Stability against breakup of charges (+2, −1, +1, −1) of masses (∞, 2, 1, 1)

Four point charges move in continuous three-dimensional space, with H = Σ pᵢ²/2mᵢ + Σᵢ<ⱼ qᵢqⱼ/rᵢⱼ and ħ = 1. Particles 1 to 4 have charges +2, −1, +1, −1 and masses ∞, 2, 1, 1. E is the bottom of the spectrum. Labels such as 12 name groups of particles. Is there a bound state, and by how much?

All bounds are rounded outwards (lower ones down, upper ones up). Percentages come from the printed numbers and, except the first trial function's, are rounded down.

By the HVZ theorem the continuum starts at the lowest breakup into two fragments. A trial energy proves binding only against lower bounds on those. A fragment with no attraction counts as 0, and a pair with attraction −g/r and ν = 1/mᵢ + 1/mⱼ has −g²/(2ν). Triples are bounded below by a verified local energy (Barta) or by their pairs. Upper bounds come from Gaussians or from their own breakups. Rounded outwards:
12: g = 2, ν = 0.5, energy −4
14: g = 2, ν = 1, energy −2
23: g = 1, ν = 1.5, energy [−0.333334, −0.333333]
34: g = 1, ν = 2, energy −0.25
123: [−4.005480, −4.000000], not shown to be below its pair 12
124: [−4.643160, −4.630713], at least 15% below its pair 12
134: [−2.003080, −2.000000], not shown to be below its pair 14
234: [−0.333953, −0.333333], not shown to be below its pair 23

The breakups are:
fragments | their charges | energy
124 + 3 | 0, +1 | [−4.643160, −4.630713]
12 + 34 | +1, 0 | −4.25
123 + 4 | +2, −1 | [−4.005480, −4.000000]
14 + 23 | +1, 0 | [−2.333334, −2.333333]
134 + 2 | +2, −1 | [−2.003080, −2.000000]
234 + 1 | −1, +2 | [−0.333953, −0.333333]
13 + 24 | +3, −2 | 0
The lowest is 124 + 3.

A first trial function is exp(−Σ aᵢⱼrᵢⱼ²), with a₁₂ = 4.4, a₁₄ = 0.35, a₂₃ = 8.5×10⁻⁴, a₃₄ = 4.8×10⁻⁴ and the rest zero. Its kinetic energy is (3/2)Σaν ≈ (3/2)(4.4 × 0.5 + 0.35 × 1 + 8.5×10⁻⁴ × 1.5 + 4.8×10⁻⁴ × 2) ≈ 3.83. Each ⟨1/r⟩ is √(8/(πΩ)), where Ω is the pair's resistance in a network of conductances aᵢⱼ: Ω₁₂ = 0.2273, Ω₁₃ = 752.3, Ω₁₄ = 2.855, Ω₂₃ = 752.3, Ω₂₄ = 3.081, Ω₃₄ = 753.1. The potential energy is −2 × 3.347 + 2 × 0.05818 − 2 × 0.9444 − 0.05818 + 0.9091 − 0.05815 ≈ −7.67. The total, about −3.84, is 17% short of −4.643160.

Sums of such Gaussians, with every aᵢⱼ locally optimized as a random search adds terms, under a growing cap on their widths, give in ball arithmetic the upper bounds U. Margins are relative, and rounded down.
Gaussians | U | margin below −4.643160 | below −4.630713 (no proof) | seconds
1 | −3.8518 | −17.1% | −16.9% | 0.08
3 | −4.4515 | −4.13% | −3.88% | 0.3
8 | −4.6071 | −0.777% | −0.510% | 0.6
20 | −4.629261 | −0.300% | −0.0314% | 1.5
60 | −4.630679 | −0.269% | −7.35×10⁻⁴% | 3.5
200 | −4.630752 | −0.268% | 8.42×10⁻⁴% | 16

The best U is 3.9×10⁻⁵ below the fragments' own upper bound, but two upper bounds prove nothing. Binding stays unproved until 124 + 3 can be shown to lie above −4.630752. A separate splitting of H into triples gives E ≥ −4.680, so the binding energy is at most 0.0493.

In the last trial state (⟨1/r⟩ is rounded so as to raise the energy, and ⟨r⟩ is uncertified):
pairs | qᵢqⱼ | ⟨1/r⟩ | ⟨r⟩ | ⟨r⟩ of the pair alone
12 | −2 | 3.8716 | 0.392 | 0.375
13 | +2 | 0.0062036 | 193 | –
14 | −2 | 1.3016 | 1.21 | 0.750
23 | −1 | 0.0062035 | 193 | 2.25
24 | +1 | 1.0851 | 1.31 | –
34 | −1 | 0.0062035 | 193 | 3.00